Certifying the spin gap of a seven-site cluster with 10 bonds in the Hubbard model

The seven sites have one orbital each, and the 10 bonds are 1–2–3–4, 5–6, 1–3, 1–4, 1–7, 2–4, 2–5 and 3–5. The Hamiltonian is H = −t Σ hᵢⱼ + U Σ nᵢ↑nᵢ↓, where hᵢⱼ = Σσ (c†ᵢσ cⱼσ + h.c.) hops along a bond. Here t = −1 and U = 2, so energies are in units of |t|.

For five electrons in this finite lattice model, E(S) is the lowest energy with total spin S. Which spin lies lowest, and by how much?

Bounds are rounded outwards (lower ones down, upper ones up). Gaps and percentages come from the rounded numbers.

The one-electron levels are −1.944, −1.379, −1, −0.557, 0.351, 1.117 and 3.411, so five free electrons leave an open shell, with one in the orbital at −1. That level is spanned by |2⟩ − |3⟩.

S | multiplets | free electrons | E(S) ≤ (numerical eigenvector)
1/2 | 490 | −7.65 | −6.311
3/2 | 224 | −6.82 | −5.882
5/2 | 21 | −4.53 | −4.528

The trial states suggest Δ = E(3/2) − E(1/2) ≈ 0.429, but a positive lower bound on Δ needs a lower bound on E(3/2) above −6.311. We minimize ⟨H⟩ over moments for which ⟨A†B⟩ is a positive semidefinite matrix, and verify the dual solution in interval arithmetic. The sector enters as ⟨A†Z⟩ = 0 for Z = Σnᵢ − 5 and the total Sᶻ − S and S⁺, which annihilate a multiplet's top state. Operators that lead to an impossible sector are set to annihilate the state. Moments are averaged over the symmetry (2↔3). Rung 0 draws A and B from 1, cᵢσ, nᵢ, nᵢ↑nᵢ↓, cᵢ↑cᵢ↓ and the spins Sᵢ, and each later rung adds a family, all together with adjoints, spin-rotated images and i ↔ j.

rung | added | moments | seconds | E(1/2) ≥ | E(3/2) ≥ | Δ ≥ | Δ ≤
0 | – | 223 and 223 | 0.1 | −7.622 | −6.824 | −0.513 | 1.740
1 | nᵢ↓cᵢ↑ on the 7 sites | 317 and 317 | 0.2 | −6.652 | −6.084 | 0.227 | 0.770
2 | Sᶻᵢcⱼ↑ + S⁻ᵢcⱼ↓ on the 10 bonds | 735 and 735 | 1.0 | −6.374 | −5.940 | 0.371 | 0.492
3 | Sᶻᵢcₖ↑ + S⁻ᵢcₖ↓ on the 7 pairs i, k two bonds apart | 1259 and 1259 | 3.4 | −6.353 | −5.925 | 0.386 | 0.471
4 | c†ᵢσ cⱼσ′ and cᵢσ cⱼσ′ on the 10 bonds | 1632 and 1632 | 6.5 | −6.346 | −5.904 | 0.407 | 0.464
5 | c†ⱼ↓cᵢ↑cᵢ↓ on the 10 bonds | 2274 and 2274 | 13 | −6.331 | −5.891 | 0.420 | 0.449
6 | nᵢcⱼ↑ on the 10 bonds | 3093 and 3093 | 25 | −6.325 | −5.886 | 0.425 | 0.443

Rung 1 is the first to prove Δ > 0, and the last bracket is 4.2% as wide as the expected gap. For the other spins, a certified diagonalization gives E(5/2) ≥ −4.529. So the ground state is a doublet, and these bounds put every other spin at least 0.425 higher. Here the sectors are small enough for verified Cholesky factorizations of H − E. With the numerical eigenvectors they give −6.3114 ≤ E(1/2) ≤ −6.3113 and −5.8821 ≤ E(3/2) ≤ −5.8820, so 0.4292 ≤ Δ ≤ 0.4294. The differences of each rung's two lower bounds, 0.568, 0.434, 0.428, 0.442, 0.440 and 0.439 from rung 1 on, are only estimates. At rung 4, a rotation-invariant mixture with only ⟨S²⟩ ≥ 15/4 has 726 moments and gives E(3/2) ≥ −6.131, a loss of 0.227. Keeping Sᶻ = 3/2 but dropping the condition on S⁺ gives −5.904, with no loss at these digits.

Some uncertified moments at rung 6, beside the symmetry-averaged trial states', are:

moment | S = 1/2, optimum | S = 1/2, trial | S = 3/2, optimum | S = 3/2, trial
⟨Sᶻ₁⟩ | 0.005 | 0.003 | 0.152 | 0.152
⟨Sᶻ₂⟩ | 0.266 | 0.271 | 0.290 | 0.290
⟨Sᶻ₄⟩ | 0.038 | 0.039 | 0.357 | 0.357
⟨Sᶻ₅⟩ | −0.027 | −0.031 | 0.058 | 0.058
⟨Sᶻ₆⟩ | −0.036 | −0.039 | 0.229 | 0.230
⟨Sᶻ₇⟩ | −0.012 | −0.015 | 0.124 | 0.123
⟨h₁₂⟩ | −0.450 | −0.444 | −0.603 | −0.604
⟨h₁₄⟩ | −0.917 | −0.931 | −0.307 | −0.306
⟨h₁₇⟩ | −1.453 | −1.467 | −1.071 | −1.075
⟨h₂₃⟩ | −0.398 | −0.401 | −0.347 | −0.347
⟨h₂₄⟩ | −0.421 | −0.416 | −0.545 | −0.545
⟨h₂₅⟩ | −0.856 | −0.860 | −0.715 | −0.714
⟨h₅₆⟩ | −1.012 | −1.011 | −1.144 | −1.147
electrons per orbital at −1.944 | 1.903 | 1.905 | 1.921 | 1.923
electrons per orbital at −1.379 | 1.851 | 1.870 | 1.011 | 1.010
electrons per orbital at −1.000 | 0.999 | 1.000 | 1.000 | 1.000
electrons per orbital at −0.557 | 0.147 | 0.124 | 0.990 | 0.992
electrons per orbital at 0.351 | 0.058 | 0.058 | 0.035 | 0.032

For other values of U the first rungs give these lower bounds on Δ.

U | E(1/2) ≤ | E(3/2) ≤ | difference | rung 1 | rung 2 | rung 3 | rung 4 | rung 5
−8 | −20.109 | −13.458 | 6.651 | 6.182 | 6.404 | 6.459 | 6.547 | 6.607
−2 | −9.876 | −8.181 | 1.695 | 1.575 | 1.640 | 1.655 | 1.678 | 1.690
1 | −6.872 | −6.296 | 0.576 | 0.521 | 0.558 | 0.563 | 0.571 | 0.574
4 | −5.638 | −5.349 | 0.289 | −0.235 | 0.137 | 0.176 | 0.213 | 0.243
8 | −5.096 | −4.924 | 0.172 | −0.639 | −0.069 | −0.007 | 0.030 | 0.071
16 | −4.780 | −4.701 | 0.079 | −0.871 | −0.198 | −0.139 | −0.106 | −0.053